The Neumann gap of a dodecomino

· · · · A ·
B C D E F G
H I · · · ·
J K · · · ·
L · · · · ·

With ∂ψ/∂n = 0 on the boundary of these 12 unit squares, the continuum −∇² has λ₁ = 0. Bound λ₂. Refine the bounds with high-order elements.

Bounds are rounded outwards (lower ones down, upper ones up). Widths come from the printed bounds.

Let m be the mean of ψ on a square. Over adjacent pairs, Σ(m − m′)² ≤ ∫|∇ψ|², and the variance within the squares is at most ∫|∇ψ|²/π². Adding the variances between and within them gives 1/λ₂ ≤ 1/a + 1/π², where a is the gap of the squares' graph Laplacian.

Dropping HI and JK leaves a tree. Join every pair of squares by its path. By Cauchy–Schwarz, 12/a is at most the largest total length of the paths through one link.

link | smaller side | sizes | each side's summed distances to it | total length
CD | ADEFG | 5, 7 | 9, 13 | 5×7 + 7×9 + 5×13 = 163
DE | AEFG | 4, 8 | 5, 20 | 4×8 + 8×5 + 4×20 = 152
BC | BHJL | 4, 8 | 6, 17 | 4×8 + 8×6 + 4×17 = 148
BH | HJL | 3, 9 | 3, 25 | 3×9 + 9×3 + 3×25 = 129
EF | AFG | 3, 9 | 2, 28 | 3×9 + 9×2 + 3×28 = 129
HJ | JL | 2, 10 | 1, 34 | 2×10 + 10×1 + 2×34 = 98
CI | IK | 2, 10 | 1, 24 | 2×10 + 10×1 + 2×24 = 78
JL | L | 1, 11 | 0, 44 | 11 + 44 = 55
AF | A | 1, 11 | 0, 38 | 11 + 38 = 49
FG | G | 1, 11 | 0, 38 | 11 + 38 = 49
IK | K | 1, 11 | 0, 34 | 11 + 34 = 45

So a ≥ 12/163 and λ₂ ≥ 0.0730. The full Laplacian has the diagonal (1, 2, 3, 2, 2, 3, 1, 3, 3, 3, 2, 1). With 0.114 taken off it, the pivots are 0.886, 1.89, 2.36, 1.46, 1.20, 0.925, −0.195, 2.26, 1.94, 2.31, 0.675, 0.0048. Only G's is negative, so a > 0.114 and λ₂ ≥ 0.112. From above, try a bilinear ψ with these corner values:

  ·   ·   ·   ·  17  16   ·
 −8  −6  −1   6  14  17  18
 −8  −7  −3   6  13  17  18
−10  −9  −9   ·   ·   ·   ·
−11 −11 −10   ·   ·   ·   ·
−12 −12   ·   ·   ·   ·   ·

Summed from A to L, ∫|∇ψ|² = (28 + 16 + 136 + 394 + 340 + 76 + 6 + 30 + 136 + 16 + 16 + 6)/6 = 200, ∫ψ² = (9226 + 1900 + 718 + 340 + 3592 + 8410 + 11028 + 2616 + 1828 + 3790 + 3430 + 4764)/36 = 2869/2 and ∫ψ = 2. Without its mean, ψ gives λ₂ ≤ 0.140. On triangles of diameter h, Crouzeix–Raviart elements with Liu's correction, and conforming linear ones, give these lower and upper bounds:

h | edges | lower | upper | width/upper | time
1 | 83 | 0.120 | 0.140 | 14% | 5 ms
1/2 | 310 | 0.1258 | 0.1334 | 5.7% | 10 ms
1/4 | 1196 | 0.1280 | 0.1310 | 2.3% | 20 ms
1/8 | 4696 | 0.1288 | 0.1300 | 0.92% | 0.1 s (also bounding λ₃ to λ₆)

The finest mesh also proves λ₃ ≥ ρ = 0.671. For a normalized trial state u of energy Λ < ρ and a field σ with div σ = −Λu and σ·n = 0 on the walls, let η² = ∫|σ − ∇u|². Lehmann–Goerisch gives 1/λ₂ ≤ 1/Λ + ρη²/(Λ²(ρ − Λ)).

degree | triangles | η² | lower | upper Λ | width/upper | time
2 | 48 | 0.00222 | 0.1282 | 0.1310 | 2.1% | 10 ms
3 | 144, graded | 3.0×10⁻⁵ | 0.129393 | 0.129431 | 0.029% | 20 ms
4 | 240, graded | 8.1×10⁻⁷ | 0.1294088 | 0.1294099 | 0.00085% | 40 ms